28 particles with the Riesz repulsion 1/r² in a periodic 3D cell

28 identical classical particles lie in a periodic cell of volume 28, which is a 1 : 1 : 2 box. They and their images interact by v(r) = 1/r², in a uniform neutralizing background. Enclose e₀, the least value of the energy per particle e.

Bounds, including those on the frustration, are rounded outwards (lower ones down, upper ones up). Gaps come from the printed bounds.

The edges are 2.41, 2.41, 4.82, and the wave exp(2πik·x) with indices (n₁ n₂ n₃) has k² = q/23.235, where q = 4n₁² + 4n₂² + n₃². Take Ewald's split v = s + w with s = ∫ exp(−τr²) dτ over τ > π, and let a hat denote the Fourier transform. Then e = b + ½ Σ s(r) + ½ Σ m ŵ(k). The first sum is over a particle's partners and images, averaged over particles, and the second over k ≠ 0, with m = |Σ exp(2πik·x)|²/784. The constant is b = [−ŝ(0) − w(0)]/2 = −4.71239. Both sums are nonnegative, so e₀ ≥ −4.713.

A Bravais lattice fits if its reciprocal basis has integer indices with determinant ±28. The best found are:
basis | q | first three r (partners) | ½ Σ s | ½ Σ m ŵ | e, at most
(2 0 3) (0 2 3) (0 2 −4) | 25, 25, 32 | 1.004 (2), 1.102 (4), 1.193 (2) | 0.1017 | 0.0908 | −4.5198
(1 −2 2) (0 2 3) (2 2 −1) | 24, 25, 33 | 0.962 (2), 1.102 (2), 1.132 (2) | 0.11143 | 0.09665 | −4.5043
(1 −2 −2) (1 2 −2) (1 0 5) | 24, 24, 29 | 0.974 (2), 1.106 (4), 1.205 (2) | 0.1105 | 0.0983 | −4.5035
(1 −2 1) (1 0 5) (2 2 0) | 21, 29, 32 | 0.989 (2), 1.061 (2), 1.102 (2) | 0.11129 | 0.10248 | −4.4986
The best of 304 numerical descents is lower by 0.0012. A particle's nearest partners average 1 at 1.00–1.01, 1 at 1.04, 1 at 1.07, 3 at 1.09–1.10, 1 at 1.15 and 2 at 1.19, and its verified energy gives e₀ ≤ −4.5210.

Following Delsarte and Yudin, move a function g(x) = Σ g_k cos(2πk·x)/28 from the first sum to the second. Both stay nonnegative if g lies below s summed over images and g_k ≥ −ŵ(k), and the bound rises by [g₀ − g(0)]/2. Linear programs find g, and Taylor bounds on boxes prove the inequality. Gaps are relative to the 0.191 between b and the upper bound. Unused waves have g_k = 0, so their ½ Σ m ŵ is dropped, which is listed for the best trial on the same scale. The relaxed (dual) optimum can give an unused wave an impossible m ≤ −0.002, and the first with k² < 5.5 is named.
q up to | waves | lower bound | gap | dropped | violated | seconds
8 | 28 | −4.704 | 96% | 48% | m(0 0 3) = −0.75 | 0.3
17 | 76 | −4.636 | 60% | 48% | m(1 0 4) = −0.23 | 0.4
25 | 150 | −4.6208 | 52% | 20% | m(2 1 4) = −0.079 | 0.6
56 | 466 | −4.5366 | 8.2% | under 0.1% | m(1 1 7) = −0.13 | 1.2
85 | 854 | −4.5342 | 6.9% | under 0.1% | m(3 3 4) = −0.12 | 3.6
113 | 1260 | −4.5338 | 6.7% | under 0.1% | m(5 2 0) = −0.012 | 6.3
So −4.5338 ≤ e₀ ≤ −4.5210.

Some waves of the best certificate, with m averaged over those related by symmetry (uncertified; 0 means zero within the solvers' tolerance):
indices | number | q | k | ŵ | ŵ + g_k | m, relaxed | m, trial
(0 0 1) | 2 | 1 | 0.207 | 9.13 | 9.30 | 0 | 0
(0 0 2) | 2 | 4 | 0.415 | 2.26 | 2.34 | 0 | 0
(1 0 0) | 4 | 4 | 0.415 | 2.26 | 2.32 | 0 | 0
(0 0 4) | 2 | 16 | 0.830 | 0.142 | 0.110 | 0 | 0
(1 1 3) | 8 | 17 | 0.855 | 0.118 | 0.0684 | 0 | 0
(2 0 1) | 8 | 17 | 0.855 | 0.118 | 0.0585 | 0 | 0
(1 0 4) | 8 | 20 | 0.928 | 0.0679 | 0.0307 | 0 | 0
(2 0 2) | 8 | 20 | 0.928 | 0.0679 | 0.019 | 0 | 0
(2 1 0) | 8 | 20 | 0.928 | 0.0679 | 0.011 | 0 | 0
(2 1 1) | 16 | 21 | 0.951 | 0.0567 | 0.0058 | 0 | 0.011
(1 1 4) | 8 | 24 | 1.016 | 0.0335 | 0.0053 | 0 | 0
(2 1 2) | 16 | 24 | 1.016 | 0.0335 | 0 | 0.056 | 0.014
(0 0 5) | 2 | 25 | 1.037 | 0.0282 | 0.0041 | 0 | 0
(2 0 3) | 8 | 25 | 1.037 | 0.0282 | 0 | 0.13 | 0.39
(1 0 5) | 8 | 29 | 1.117 | 0.0144 | 0 | 0.054 | 0.090
(2 1 3) | 16 | 29 | 1.117 | 0.0144 | 0 | 0.29 | 0
(2 0 4) | 8 | 32 | 1.174 | 0.00874 | 0 | 0.14 | 0.47
(2 2 0) | 4 | 32 | 1.174 | 0.00874 | 0 | 0.14 | 0.44
(1 1 5) | 8 | 33 | 1.192 | 0.00742 | 0 | 0.044 | 0
(2 2 1) | 8 | 33 | 1.192 | 0.00742 | 0 | 0.12 | 0.23
(0 0 7) | 2 | 49 | 1.452 | 0.000590 | 0.0012 | 0 | 0.64
Over all waves, and from unrounded values, the trial's ½ Σ (ŵ + g_k) m is 19% of the gap, with 6% from (0 0 7), and its pairs' s − g is the rest.

The infinite fcc crystal has e = −4.53718. This cell provably frustrates it, by between 0.0033 and 0.017 per particle.